Temple's bound with a proved gap for a C₈H₈ non-Kekulé diradical with one triangle in the Hubbard model

The molecule is C₈H₈, with the SMILES [CH2]C=C1C=C1C([CH2])=C. Its eight carbons, numbered in that order, have one π orbital each, and the eight bonds are 1–2–…–7, 3–5 and 6–8. The Hamiltonian is H = −t Σ hᵢⱼ + U Σ nᵢ↑nᵢ↓, where hᵢⱼ = Σσ (c†ᵢσ cⱼσ + h.c.) hops along a bond. Here t = 1 and U = 0.5, so energies are in units of t.

With eight π electrons and total spin 0, this finite lattice model has 1,764 multiplets, with energies E₀ ≤ E₁ ≤ …. We bound E₀ from both sides, using only products of the Hamiltonian with vectors.

Bounds are rounded outwards: lower ones (including Temple's ρ) down, and upper ones (the mean energies) up. Differences and percentages come from the printed numbers.

Temple's inequality says that a state with mean energy m and variance σ² gives E₀ ≥ m − σ²/(ρ − m), provided that m < ρ ≤ E₁. It follows from ⟨(H − E₀)(H − ρ)⟩ ≥ 0. A Ritz value for E₁ is an upper bound, so it can't serve as ρ. But the repulsion is positive, so no level Eⱼ falls as U grows, and at U = 0 all are known. The Hückel levels are −2.4035, −1.4835, −0.9277, 0, 0.5022, 0.7790, 1.5934 and 1.9401. Listing their occupations from the lowest up, the free singlets begin:

level | occupations | energy
E₀ | 2222 | −9.6294
E₁ | 22211 | −9.1272
E₂ | 222101 | −8.8504
E₃ | 22202 | −8.6250
E₄ | 222011 | −8.3482
E₅ | 22121 | −8.1995

The free E₁ gives ρ = −9.128, but at U = 0.5 the best trial state has m = −8.5862196, which is above it. So start from E₅ ≥ −8.200 and raise U in steps, with the start and the steps planned from the numerical low spectrum up to the final U. Eⱼ ≥ x means that at most j levels lie below x, so finding i of them in a window under x leaves at most j − i below the window, there and at all larger U. Residuals verify each value to 10⁻⁴ (0.01 s in all, without the planning).

U | known | eigenvalues found below that | conclusion
0.05 | E₅ ≥ −8.200 | −8.2436 | E₄ ≥ −8.244
0.15 | E₄ ≥ −8.244 | −8.29392 | E₃ ≥ −8.295
0.25 | E₃ ≥ −8.295 | −8.3639 | E₂ ≥ −8.364
0.4 | E₂ ≥ −8.364 | −8.3861 | E₁ ≥ −8.387

So ρ = −8.387 is valid at U = 0.5, whereas such a chain from E₃ or E₄ is estimated to end near −8.75 or −8.48. The trial states are Lanczos vectors grown from the free ground singlet, which has Σ⟨nᵢ↑nᵢ↓⟩ = 0.182 + 0.266 + 0.139 + 0.125 + 0.135 + 0.257 + 2×0.530 = 2.164, and so m ≈ −9.6294 + 0.5×2.164. The tridiagonal matrix begins with −8.55, −3.34, −3.43, −1.53, 0.18 on its diagonal and 0.41, 1.97, 2.59, 3.80 beside it. Lehmann's bound is Temple's for the vector of the same Krylov space that makes it highest. Widths are shares of the 0.0392 that m gains in all.

Lanczos steps | m ≥ E₀ | σ² | ρ − m | Temple | width | Lehmann | width
0 | −8.547 | 0.165 | 0.160 | −9.58 | 2635% | −9.58 | 2635%
1 | −8.5785 | 0.0232 | 0.1915 | −8.70 | 310% | −8.69 | 284%
2 | −8.5837 | 0.00797 | 0.1967 | −8.625 | 105% | −8.613 | 75%
3 | −8.5852 | 0.00376 | 0.1982 | −8.605 | 51% | −8.597 | 30%
4 | −8.5858 | 0.00151 | 0.1988 | −8.5934 | 19% | −8.5903 | 11%
6 | −8.58616 | 0.000264 | 0.19916 | −8.5875 | 3.4% | −8.58695 | 2.0%
8 | −8.5862124 | 0.0000314 | 0.1992124 | −8.58638 | 0.43% | −8.58632 | 0.27%
10 | −8.5862196 | 0.0000069 | 0.1992196 | −8.586255 | 0.090% | −8.586238 | 0.047%

Taking E₀ ≈ −8.5862196, after one step the upper bound is off by 0.0077 and Temple's by 0.11. The inequality allows the admixed states to sit at ρ, 0.199 above E₀, while their typical excitation energy σ²/(m − E₀) is 0.0232/0.0077 ≈ 3.0. The numerical E₁ ≈ −8.210 in place of ρ would narrow Temple's last bracket by a factor of 1.89. Temple's last bound is −8.586255, and Lehmann's best gives −8.586238 ≤ E₀ ≤ −8.5862196. This singlet is nondegenerate, with the next at least 0.1992196 higher.